The Jordan–Wigner solution of the XY model in a field on a pentagon

Each site has a spin ½ with Pauli matrices X, Y, Z, and a string is a product of these. Enclose the lowest eigenvalue E₀ of
  (a) H = −X₁X₂ − X₂X₃ − X₃X₄ − X₄X₅ − X₁X₅ + 2Y₁Y₂ + 2Y₂Y₃ + 2Y₃Y₄ + 2Y₄Y₅ + 2Y₁Y₅ − Z₁ − Z₂ − Z₃ − Z₄ − Z₅
  (b) H = −2X₁X₂ − 2X₂X₃ − 2X₃X₄ − 2X₄X₅ − 2X₁X₅ + 2Y₁Y₂ + 2Y₂Y₃ + 2Y₃Y₄ + 2Y₄Y₅ + 2Y₁Y₅ − Z₁ − Z₂ − Z₃ − Z₄ − Z₅
  (c) H = −X₁X₂ − X₂X₃ − X₃X₄ − X₄X₅ − X₁X₅ + Y₁Y₂ + Y₂Y₃ + Y₃Y₄ + Y₄Y₅ + Y₁Y₅ − Z₁ − Z₂ − Z₃ − Z₄ − Z₅

Bounds, including intermediate ones, are rounded outwards (lower ones down, upper ones up). Percentages come from the rounded numbers as printed.

(a) Let aⱼ = Z₁⋯Zⱼ₋₁Xⱼ and bⱼ = Z₁⋯Zⱼ₋₁Yⱼ, which all anticommute and square to 1. The parity Π = Z₁Z₂Z₃Z₄Z₅ commutes with H. Then X₁X₂ = ia₂b₁, X₂X₃ = ia₃b₂, X₃X₄ = ia₄b₃, X₄X₅ = ia₅b₄, X₁X₅ = −ia₁b₅Π, Y₁Y₂ = ia₁b₂, Y₂Y₃ = ia₂b₃, Y₃Y₄ = ia₃b₄, Y₄Y₅ = ia₄b₅, Y₁Y₅ = −ia₅b₁Π, Z₁ = −ia₁b₁, Z₂ = −ia₂b₂, Z₃ = −ia₃b₃, Z₄ = −ia₄b₄, Z₅ = −ia₅b₅. So H = Σ Mⱼₖ iaⱼbₖ in each sector. Rotating the a's and the b's separately makes M diagonal, so the levels are Σ ±ε over its singular values ε. The level −Σε has Π = sign det M, and each change of a sign flips Π.

For Π = 1, M = [[1, 2, 0, 0, 1], [−1, 1, 2, 0, 0], [0, −1, 1, 2, 0], [0, 0, −1, 1, 2], [−2, 0, 0, −1, 1]] and MMᵀ = [[6, 1, −2, 2, −1], [1, 6, 1, −2, 2], [−2, 1, 6, 1, −2], [2, −2, 1, 6, 1], [−1, 2, −2, 1, 6]], with characteristic polynomial x⁵ − 30x⁴ + 335x³ − 1650x² + 3025x = x(x² − 15x + 55)². Its roots x = ε² give
  ε² = 0, so ε = 0
  ε² = 15/2 − √5/2, so 2.526 < ε < 2.527, twice
  ε² = 15/2 + √5/2, so 2.935 < ε < 2.936, twice
As det M = 0, a zero mode fixes the parity at no cost. The lowest level is at least −2.527 − 2.527 − 2.936 − 2.936 = −10.926 and at most −10.922.

For Π = −1, M = [[1, 2, 0, 0, −1], [−1, 1, 2, 0, 0], [0, −1, 1, 2, 0], [0, 0, −1, 1, 2], [2, 0, 0, −1, 1]] and MMᵀ = [[6, 1, −2, −2, 1], [1, 6, 1, −2, −2], [−2, 1, 6, 1, −2], [−2, −2, 1, 6, 1], [1, −2, −2, 1, 6]], with characteristic polynomial x⁵ − 30x⁴ + 335x³ − 1730x² + 4185x − 3844 = (x − 4)(x² − 13x + 31)². Its roots x = ε² give
  ε² = 4, so ε = 2
  ε² = 13/2 − 3√5/2, so 1.773 < ε < 1.774, twice
  ε² = 13/2 + 3√5/2, so 3.139 < ε < 3.14, twice
As det M = 62, the lowest mode must be excited. The lowest level is at least −1.774 − 2 − 3.14 − 3.14 + 1.773 = −8.281 and at most −8.277.

So −10.926 ≤ E₀ ≤ −10.922, and the ground state has Π = 1. The term-by-term bound, −20, is 83% deeper than this lower bound.

(b) For Π = 1, M = [[1, 2, 0, 0, 2], [−2, 1, 2, 0, 0], [0, −2, 1, 2, 0], [0, 0, −2, 1, 2], [−2, 0, 0, −2, 1]] and MMᵀ = [[9, 0, −4, 4, 0], [0, 9, 0, −4, 4], [−4, 0, 9, 0, −4], [4, −4, 0, 9, 0], [0, 4, −4, 0, 9]], with characteristic polynomial x⁵ − 45x⁴ + 730x³ − 5130x² + 14645x − 10201 = (x − 1)(x² − 22x + 101)². Its roots x = ε² give
  ε² = 1, so ε = 1
  ε² = 11 − 2√5, so 2.554 < ε < 2.555, twice
  ε² = 11 + 2√5, so 3.933 < ε < 3.934, twice
As det M = 101, no mode need be excited. The lowest level is at least −1 − 2.555 − 2.555 − 3.934 − 3.934 = −13.978 and at most −13.974.

For Π = −1, M = [[1, 2, 0, 0, −2], [−2, 1, 2, 0, 0], [0, −2, 1, 2, 0], [0, 0, −2, 1, 2], [2, 0, 0, −2, 1]] and MMᵀ = [[9, 0, −4, −4, 0], [0, 9, 0, −4, −4], [−4, 0, 9, 0, −4], [−4, −4, 0, 9, 0], [0, −4, −4, 0, 9]], with characteristic polynomial x⁵ − 45x⁴ + 730x³ − 5130x² + 14645x − 10201 = (x − 1)(x² − 22x + 101)². Its roots x = ε² give
  ε² = 1, so ε = 1
  ε² = 11 − 2√5, so 2.554 < ε < 2.555, twice
  ε² = 11 + 2√5, so 3.933 < ε < 3.934, twice
As det M = 101, the lowest mode must be excited. The lowest level is at least −2.555 − 2.555 − 3.934 − 3.934 + 1 = −11.978 and at most −11.974.

So −13.978 ≤ E₀ ≤ −13.974, and the ground state has Π = 1. The term-by-term bound, −25, is 79% deeper than this lower bound.

(c) For Π = 1, M = [[1, 1, 0, 0, 1], [−1, 1, 1, 0, 0], [0, −1, 1, 1, 0], [0, 0, −1, 1, 1], [−1, 0, 0, −1, 1]] and MMᵀ = [[3, 0, −1, 1, 0], [0, 3, 0, −1, 1], [−1, 0, 3, 0, −1], [1, −1, 0, 3, 0], [0, 1, −1, 0, 3]], with characteristic polynomial x⁵ − 15x⁴ + 85x³ − 225x² + 275x − 121 = (x − 1)(x² − 7x + 11)². Its roots x = ε² give
  ε² = 1, so ε = 1
  ε² = 7/2 − √5/2, so 1.543 < ε < 1.544, twice
  ε² = 7/2 + √5/2, so 2.148 < ε < 2.149, twice
As det M = 11, no mode need be excited. The lowest level is at least −1 − 1.544 − 1.544 − 2.149 − 2.149 = −8.386 and at most −8.382.

For Π = −1, M = [[1, 1, 0, 0, −1], [−1, 1, 1, 0, 0], [0, −1, 1, 1, 0], [0, 0, −1, 1, 1], [1, 0, 0, −1, 1]] and MMᵀ = [[3, 0, −1, −1, 0], [0, 3, 0, −1, −1], [−1, 0, 3, 0, −1], [−1, −1, 0, 3, 0], [0, −1, −1, 0, 3]], with characteristic polynomial x⁵ − 15x⁴ + 85x³ − 225x² + 275x − 121 = (x − 1)(x² − 7x + 11)². Its roots x = ε² give
  ε² = 1, so ε = 1
  ε² = 7/2 − √5/2, so 1.543 < ε < 1.544, twice
  ε² = 7/2 + √5/2, so 2.148 < ε < 2.149, twice
As det M = 11, the lowest mode must be excited. The lowest level is at least −1.544 − 1.544 − 2.149 − 2.149 + 1 = −6.386 and at most −6.382.

So −8.386 ≤ E₀ ≤ −8.382, and the ground state has Π = 1. The term-by-term bound, −15, is 79% deeper than this lower bound.